The spinless Salpeter equation for a particle of mass 1 in a shifted logarithmic potential

In the continuum in three dimensions (ħ = c = 1), H = √(p² + 1) + V(r), with V = 10 ln(1 + r). Bound the lowest level E for ℓ = 0, 1 and 3. Gaps are relative to the kinetic energy, without the rest mass.

Bounds are rounded outwards (lower ones down, upper ones up). Gaps and other percentages come from the printed numbers.

Two local substitutes for the root give lower bounds. One is Herbst's inequality, which in the sector ℓ is |p| ≥ C/r with C = 2Γ(ℓ/2 + 1)²/Γ(ℓ/2 + ½)². It's applied after √(p² + 1) ≥ s|p| + √(1 − s²) for any s in [0, 1]. The other uses that the square root is operator monotone: for any φ(r), 1 + p² ≥ M = 1 + φ′ + (2ℓ + 2)φ/r − φ², so H ≥ V + √M if M ≥ 0. From above, the root lies below each tangent (1 + p² + μ²)/(2μ), which gives a Schrödinger operator, and Ritz's method can take it exactly in momentum space. All bounds are proved in interval arithmetic. Brackets show the gap to the best bound on the other side.

For ℓ = 0, where the kinetic energy is about 2.18 (uncertified):
- With C = 2/π and s = 0.92, V + 0.92C/r ≥ 4.559, with its minimum at r ≈ 0.27, and the mass adds about 0.392, so E ≥ 4.95 (74%).
- φ = 11.69r e^(−2r) gives M = 1 + 35.07e^(−2r) − 23.38r e^(−2r) − 136.6561r²e^(−4r) and E ≥ 6.00 (26%), tightest at r = 0.
- φ = 10r e^(−2r) + 0.44r/(0.1 + r) gives M = 1 + 1.32/(0.1 + r) − 0.44r/(0.1 + r)² − 0.1936r²/(0.1 + r)² + 30e^(−2r) − 20r e^(−2r) − 8.8r²e^(−2r)/(0.1 + r) − 100r²e^(−4r) and E ≥ 6.19 (18%), tightest at r ≈ 0.27.
- The best φ solves a Klein–Gordon problem: a validated node count shows 1 + p² ≥ max(6.33 − V, 0)², so E ≥ 6.33 (11%).
- The nonrelativistic tangent μ = 1 adds 1 to the level of p²/2 + V, at most 7.069, so E ≤ 8.07 (80%).
- The tangent μ = 3.2 adds about 1.756 to the level of p²/6.4 + V, at most 5.082, so E ≤ 6.84 (23%).
- The radial function e^(−3.5r) has ⟨V⟩ ≈ 3.429 and ⟨p²⟩ = 12.25, so Jensen's inequality would put its kinetic term below 3.641. Its momentum density, ∝ p²/(p² + 12.25)⁴, gives about 3.185, so E ≤ 6.62 (13%).
- Polynomials of 4, 6 and 8 terms times e^(−5r) give E ≤ 6.5727, 6.5723 and 6.5723 (1.3 s).
So 6.33 ≤ E ≤ 6.5723, a gap of 11%. The last Ritz step gained under 0.1% of that.

For ℓ = 1, where the kinetic energy is about 2.90 (uncertified):
- With C = π/2 and s = 0.96, V + 0.96C/r ≥ 7.061, with its minimum at r ≈ 0.47, and the mass adds about 0.280, so E ≥ 7.34 (39%).
- φ = 3.2r/(0.25 + r²) gives M = 1 + 16/(0.25 + r²) − 16.64r²/(0.25 + r²)² and E ≥ 8.03 (15%), tightest at r ≈ 0 and 0.60.
- φ = 2.5r/(0.25 + r²) + 3.09r e^(−r) gives M = 1 + 12.5/(0.25 + r²) + 15.45e^(−r) − 3.09r e^(−r) − 11.25r²/(0.25 + r²)² − 15.45r²e^(−r)/(0.25 + r²) − 9.5481r²e^(−2r) and E ≥ 8.15 (11%), tightest at r ≈ 0 and 0.65.
- The best φ gives E ≥ 8.36 (3.7%).
- The nonrelativistic tangent μ = 1 adds 1 to the level of p²/2 + V, at most 9.570, so E ≤ 10.57 (76%).
- The tangent μ = 3.9 adds about 2.078 to the level of p²/7.8 + V, at most 6.613, so E ≤ 8.70 (12%).
- The radial function r e^(−4.1r) has ⟨V⟩ ≈ 4.625 and ⟨p²⟩ = 16.81, so Jensen's inequality would put its kinetic term below 4.221. Its momentum density, ∝ p⁴/(p² + 16.81)⁶, gives about 3.870, so E ≤ 8.50 (4.8%).
- Polynomials of 4, 6 and 8 terms times r e^(−6r) give E ≤ 8.4680, 8.4674 and 8.4673 (1.3 s).
So 8.36 ≤ E ≤ 8.4673, a gap of 3.7%. The last Ritz step gained under 0.1% of that.

For ℓ = 3, where the kinetic energy is about 3.84 (uncertified):
- With C = 9π/8 and s = 0.98, V + 0.98C/r ≥ 10.206, with its minimum at r ≈ 0.79, and the mass adds about 0.199, so E ≥ 10.40 (19%).
- φ = 13.2r e^(−r) gives M = 1 + 118.8e^(−r) − 13.2r e^(−r) − 174.24r²e^(−2r) and E ≥ 10.92 (5.4%), tightest at r ≈ 1.2.
- φ = 10r e^(−r) + r/(0.2 + r) gives M = 1 + 9/(0.2 + r) − r/(0.2 + r)² − r²/(0.2 + r)² + 90e^(−r) − 10r e^(−r) − 20r²e^(−r)/(0.2 + r) − 100r²e^(−2r) and E ≥ 11.035 (2.4%), tightest at r ≈ 0.93.
- The best φ gives E ≥ 11.093 (0.93%).
- The nonrelativistic tangent μ = 1 adds 1 to the level of p²/2 + V, at most 13.0938, so E ≤ 14.094 (78%).
- The tangent μ = 4.9 adds about 2.5520 to the level of p²/9.8 + V, at most 8.7471, so E ≤ 11.300 (5.4%).
- The radial function r³ e^(−5r) has ⟨V⟩ ≈ 6.2979 and ⟨p²⟩ = 25, so Jensen's inequality would put its kinetic term below 5.0991. Its momentum density, ∝ p⁸/(p² + 25)¹⁰, gives about 4.8464, so E ≤ 11.145 (1.4%).
- Polynomials of 4, 6 and 8 terms times r³ e^(−5r) give E ≤ 11.12903, 11.12884 and 11.12880 (1.7 s).
So 11.093 ≤ E ≤ 11.12880, a gap of 0.93%. The last Ritz step gained 0.11% of that.

The step from ℓ = 0 to ℓ = 1 is therefore between 1.78 and 2.14.